Three qubits on a chain with Heisenberg exchange, and one mode with bond coupling

With Pauli matrices X, Y, Z and an untruncated oscillator a, in units of a's quantum,
H = 0.25(Z₁ + Z₂ + Z₃) + X₁X₂ + Y₁Y₂ + Z₁Z₂ + X₂X₃ + Y₂Y₃ + Z₂Z₃ + a†a + 0.25(X₁X₂ + Y₁Y₂ + Z₁Z₂ − X₂X₃ − Y₂Y₃ − Z₂Z₃)(a + a†).
Bound the ground energy E from below, by sums of squares and by constraints on the ground state's moments.

Bounds are rounded outwards (lower ones down, upper ones up). Gaps and percentages come from the printed numbers, unless stated otherwise.

H is real and commutes with Z₁Z₂Z₃ and the relabelling (3 → 1, 1 → 3, a → −a). A Ritz state with up to 8 quanta gives E ≤ −4.4224962, which is S ≈ 0.172 below the uncoupled level at −4.250. Dropping the square A†A with A = 0.25(X₁X₂ + Y₁Y₂ + Z₁Z₂ − X₂X₃ − Y₂Y₃ − Z₂Z₃) + a leaves −0.375 + 0.25(Z₁ + Z₂ + Z₃) + 1.125(X₁X₂ + Y₁Y₂ + Z₁Z₂ + X₂X₃ + Y₂Y₃ + Z₂Z₃) + 0.125(X₁X₃ + Y₁Y₃ + Z₁Z₃), so E ≥ −5.0000, a gap of 3.4 S.

Any other squares A†A may be dropped too, if what remains acts on the qubits alone. Letting A combine a, a† and qubit operators of the same symmetry gives −4.4359, closing 98% of that gap. Further terms in A, the best pair first, with the runners-up in brackets:
X₁Z₂X₃a and X₁Z₂X₃a†: −4.4242, 99.7% closed (in their place, the pair with Y₁Z₂Y₃a would reach about −4.4242 and that with X₁X₃a −4.4242).

Pruned and rounded, such a certificate is H = R + Σ Qᵢⱼvᵢ†vⱼ, with Q positive semidefinite and given by its lower triangle:
v = (X₁X₂ − X₂X₃, i(X₁Y₃ − Y₁X₃), X₁X₂Z₃ − Z₁X₂X₃, Y₁Y₂Z₃ − Z₁Y₂Y₃, a, a†, X₁Z₂X₃a, X₁Z₂X₃a†),
Q = [0.15; −0.08, 0.308; 0.018, −0.128, 0.116; 0.005, 0.349, −0.181, 0.479; 0.262, −0.076, −0.022, 0.105, 0.487; −0.012, −0.076, 0.022, −0.105, −0.036, 0.031; −0.023, 0.102, −0.192, 0.178, 0.042, 0.009, 0.407; −0.023, 0.148, −0.058, 0.178, −0.009, −0.042, 0.036, 0.075].
Expanding reproduces H's terms with oscillators, for example:
X₁X₂a: 0.262 − 0.012 = 0.25
Y₁Y₂a: 0.192 + 0.058 = 0.25
Z₁Z₂a: 0.102 + 0.148 = 0.25
a†a: 0.487 + 0.031 + 0.407 + 0.075 = 1
iX₁Y₂a: −0.023 + 0.023 = 0
iX₁Y₃a: 0.076 − 0.076 = 0
X₁X₂Z₃a: −0.022 + 0.022 = 0
iY₁X₂Z₃a: −0.178 + 0.178 = 0
Y₁Y₂Z₃a: 0.105 − 0.105 = 0
a²: −0.036 + 0.036 = 0
What remains is R = −2.212 + 0.214(Z₁ + Z₃) + 0.25Z₂ + 1.256(X₁X₂ + X₂X₃) + 0.302(Y₁Y₂ + Y₂Y₃) + 0.638(Z₁Z₂ + Z₂Z₃) + 1.258X₁X₃ + 0.232Y₁Y₃ + 0.616Z₁Z₃ + 0.16(X₁X₂Z₃ + Z₁X₂X₃) + 0.084X₁Z₂X₃ + 0.02(Y₁Z₂Y₃ + Z₁Z₂Z₃), whose lowest eigenvalue gives E ≥ −4.444. This short version closes 96% of the first gap.

Allowing every A that is linear in the oscillator is the same as minimizing ⟨H⟩ over moments of degree 2 with all ⟨A†A⟩ ≥ 0, and gives −4.4241. An eigenstate also has ⟨[H, O]⟩ = 0, which that optimum violates. Of the most violated cases, these four gain most, with shares from unrounded bounds:
[H, Z₁Z₂a] = −0.25 + 0.25(X₁X₂ + Y₁Y₂ + Z₁Z₃) − 0.25i(Z₁X₂Y₃ − Z₁Y₂X₃) − Z₁Z₂a + 2i(Z₁X₂Y₃a − Z₁Y₂X₃a) − 0.5i(Z₁X₂Y₃a² + Z₁X₂Y₃a†a − Z₁Y₂X₃a² − Z₁Y₂X₃a†a) has the mean 0.0060. Imposed alone, it closes 1.9% of what is left.
[H, Z₁a] = −0.25Z₂ + 0.25i(X₁Y₂ − Y₁X₂) + 0.25(Z₁X₂X₃ + Z₁Y₂Y₃ + Z₁Z₂Z₃) − Z₁a + 2i(X₁Y₂a − Y₁X₂a) + 0.5i(X₁Y₂a² + X₁Y₂a†a − Y₁X₂a² − Y₁X₂a†a) has the mean −0.0060. Imposed alone, it closes 1.9% of what is left.
[H, X₁X₂a] = −0.25 + 0.25(Y₁Y₂ + Z₁Z₂ + X₁X₃) − 0.25i(X₁Y₂Z₃ − X₁Z₂Y₃) − X₁X₂a + 0.5i(X₁Y₂a + Y₁X₂a) + 2i(X₁Y₂Z₃a − X₁Z₂Y₃a) − 0.5i(X₁Y₂Z₃a² + X₁Y₂Z₃a†a − X₁Z₂Y₃a² − X₁Z₂Y₃a†a) has the mean 0.0060. Imposed alone, it closes 1.9% of what is left.
[H, Y₁Y₂a] = −0.25 + 0.25(X₁X₂ + Z₁Z₂ + Y₁Y₃) + 0.25i(Y₁X₂Z₃ − Y₁Z₂X₃) − 0.5i(X₁Y₂a + Y₁X₂a) − Y₁Y₂a − 2i(Y₁X₂Z₃a − Y₁Z₂X₃a) + 0.5i(Y₁X₂Z₃a² + Y₁X₂Z₃a†a − Y₁Z₂X₃a² − Y₁Z₂X₃a†a) has the mean 0.0060. Imposed alone, it closes 1.9% of what is left.
A ground state has ⟨O†[H, O]⟩ ≥ 0 as well, since O cannot lower its energy. One case limits the fourth moment:
O = a²: ⟨0.5(X₁X₂a†²a + Y₁Y₂a†²a + Z₁Z₂a†²a − X₂X₃a†²a − Y₂Y₃a†²a − Z₂Z₃a†²a) + 2a†²a²⟩ ≤ 0.

In the table O runs over the products whose commutator fits the degree, and ⟨Oᵢ†[H, Oⱼ]⟩ is a positive matrix. A row keeps the bound from a subset of its constraints if that came out higher.
constraints | moments | lower bound | gap/S | time
degree 2: squares | 59 | −4.4241 | 0.0093 | 10 ms
and [H, O] | 59 | −4.42307 | 0.0033 | 10 ms
and O†[H, O] | 59 | −4.42307 | 0.0033 | 60 ms
degree 4: squares alone | 137 | −4.4241 | 0.0093 | 70 ms
and O†[H, O] for O = a² | 137 | −4.422513 | 9.8e-5 | 50 ms
and [H, O] | 137 | −4.4225043 | 4.7e-5 | 60 ms
and O†[H, O] | 137 | −4.4225043* | 4.7e-5 | 1 s
*Proved, but the solver was too inaccurate to tell whether these constraints give more.
Squares of degree 4 alone gain nothing, as their quartic terms cannot cancel. The solver's residuals are bounded with the ground state's ‖aᵏψ‖ ≤ 1.5ᵏ, which follows from taking those powers for O. Maximizing ⟨H⟩ under the last row's constraints gives E ≤ −4.422478 with no trial state.

With ⟨H⟩ held below the Ritz bound, the sixth row encloses these moments of the equal mixture of ground states:
moment | first row's optimum (uncertified) | proved
⟨Z₁⟩ | −0.640 | [−0.6411, −0.6410]
⟨Z₂⟩ | 0.281 | [0.2821, 0.2822]
⟨X₁X₂⟩ | −0.640 | [−0.6411, −0.6410]
⟨Y₁Y₂⟩ | −0.640 | [−0.6411, −0.6410]
⟨Z₁Z₂⟩ | −0.640 | [−0.6411, −0.6410]
⟨X₁X₂a⟩ | −0.138 | [−0.1338, −0.1337]
⟨Y₁Y₂a⟩ | −0.138 | [−0.1338, −0.1337]
⟨Z₁Z₂a⟩ | −0.138 | [−0.1338, −0.1337]
⟨a²⟩ | 0.206 | [0.2006, 0.2007]